Barta bounds for the 2pσ level of PH¹⁵⁺ at R = 1

An electron in ℝ³ has H = −½Δ − 15/r_A − 1/r_B in atomic units, with A and B fixed 1 apart. With ξ = r_A+r_B and η = r_B−r_A, 2pσ is f(ξ)g(η), where f has no node and g has one node. We enclose its energy E without any integral.

Bounds are rounded outwards (lower ones down, upper ones up). Gaps come from the printed bounds.

For E = −2p², 2r_Ar_B(H−E) acts on fg as the sum of
X = −(ξ²−1)∂² − 2ξ∂ + p²(ξ²−1) − 16ξ and Y = −(1−η²)∂² + 2η∂ + p²(1−η²) − 14η.
X's lowest eigenvalue α and Y's second β grow with p and cancel at 2pσ, so α + β ≥ 0 at some p proves E ≥ −2p². Barta's inequality, applied between the nodes, keeps them within the ranges of Xf/f and Yg/g for trial functions with the right numbers of nodes. These ratios have poles unless Xf and Yg vanish at the nodes.

From below, take p = 3.842, t = (ξ−1)/(ξ+1) in [0,1), and f = (ξ+1)^(1.0823) e^(−3.842ξ)h(t). Then Xf/f has the term (7.684×2.0823 − 16)ξ ≥ 0.0003932, and the rest is −9.39869 − 1.17137t − [t(1−t)²h″ + (1 − 15.2034t − 1.1646t²)h′]/h. Put h = exp(∫v dt) with v = 0.0766. That makes the rest
−9.47529 − 0.01266t + 0.10094t² − 0.00587t³,
whose turning and end values are −9.47529 at t = 0, −9.47569 at 0.06 and −9.39288 at 1. Adding the ξ term's 0.0003932, α ≥ −9.4753.
Put g = (η−0.8751)exp(∫v dη) with v = ℓ + (η−0.8751)(0.2316 − 0.2721η), where ℓ ≈ 3.73655 has the least degree that makes Yg vanish at 0.8751. Then Yg/g = 14.76096 − 14η − 14.76096η² − (1−η²)(12.95800 + 2.77563η − 1.70250η² − 0.25562η³ + 0.07404η⁴) + 2η(3.53388 + 0.46971η − 0.2721η²) − (−8.07651 − 8.01730η − 0.4632η² + 0.5442η³), the last bracket coming from differentiating the factor (η−0.8751). That is
9.87947 − 1.69057η + 1.30217η² + 1.94285η³ − 1.77654η⁴ − 0.25562η⁵ + 0.07404η⁶,
whose turning and end values are 9.48249 at η = −1, 10.73757 at −0.58, 9.48235 at 0.46, 9.56466 at 0.83 and 9.47579 at 1. So β ≥ 9.4757, α + β ≥ 0.0004, and E ≥ −2(3.842)² ≥ −29.53. Here and below, coefficients are shown rounded, but each step and value uses the exact ones.

From above, take p = 3.827, and f = (ξ+1)^(1.09) e^(−3.827ξ)h(t). Then Xf/f has the term (7.654×2.09 − 16)ξ ≤ −0.00314, and the rest is −9.4329 − 1.1881t − [t(1−t)²h″ + (1 − 15.128t − 1.18t²)h′]/h. Put h = exp(∫v dt) with v = 0.073. That makes the rest
−9.5059 − 0.0891t + 0.0968t² − 0.0053t³,
whose turning and end values are −9.5059 at t = 0, −9.5269 at 0.48 and −9.5035 at 1. Adding the ξ term's −0.00314, α ≤ −9.506.
Put g = (η−0.875)exp(∫v dη) with v = ℓ + (η−0.875)(0.078 − 0.037η), where ℓ ≈ 3.7333 has the least degree that makes Yg vanish at 0.875. Then Yg/g = 14.6459 − 14η − 14.6459η² − (1−η²)(13.5432 + 0.7351η − 0.2590η² − 0.0082η³ + 0.0014η⁴) + 2η(3.6651 + 0.1104η − 0.037η²) − (−8.3773 − 7.5407η − 0.156η² + 0.074η³)
= 9.4801 + 0.1358η − 0.4669η² + 0.5952η³ − 0.2604η⁴ − 0.0082η⁵ + 0.0014η⁶,
whose turning and end values are 8.0313 at η = −1, 9.4931 at 0.24 and 9.4769 at 1. So β ≤ 9.494, α + β ≤ −0.012, and E ≤ −2(3.827)² ≤ −29.291.

At p = 3.842, α's floor −9.4753 becomes −10.57 without the coefficient 0.0766. At p = 3.842, β's floor 9.4757 becomes 2.59 with the node 0.8751 at 0.8251, −11.13 with the node 0.8751 at 0.9251, 8.61 without the coefficient 0.2316 and 8.46 without the coefficient −0.2721. Without (ξ+1)^(1.0823), Xf/f would fall like −8.316ξ and give no bound.

Tuning p, the nodes and the polynomials in the two exponents, of the listed degrees in t and η, gives these bounds on E. It starts from a fit to the finite-difference results below. The slack is how far the floors lie under α and β at the true p.
degrees | lower | upper | gap/(−E) | slack under α, β | time
0, 1 | −42.5 | −29.0 | 46% | 1, 1 | 40 ms
0, 2 | −32.8 | −29.1 | 13% | 1, 0.4 | 50 ms
1, 3 | −29.52 | −29.33 | 0.65% | 0.0003, 0.07 | 70 ms
1, 4 | −29.396 | −29.343 | 0.18% | 0.0003, 0.02 | 80 ms
2, 5 | −29.3659 | −29.3568 | 0.031% | 2×10⁻⁵, 0.003 | 0.1 s
3, 7 | −29.35881 | −29.35804 | 0.0026% | <10⁻⁶, 0.0002 | 0.2 s
4, 9 | −29.358323 | −29.358281 | 0.00014% | <10⁻⁶, 1×10⁻⁵ | 0.2 s

Finite differences, uncertified, give E ≈ −29.3583 and α = −β ≈ −9.503, with g vanishing at η ≈ 0.875.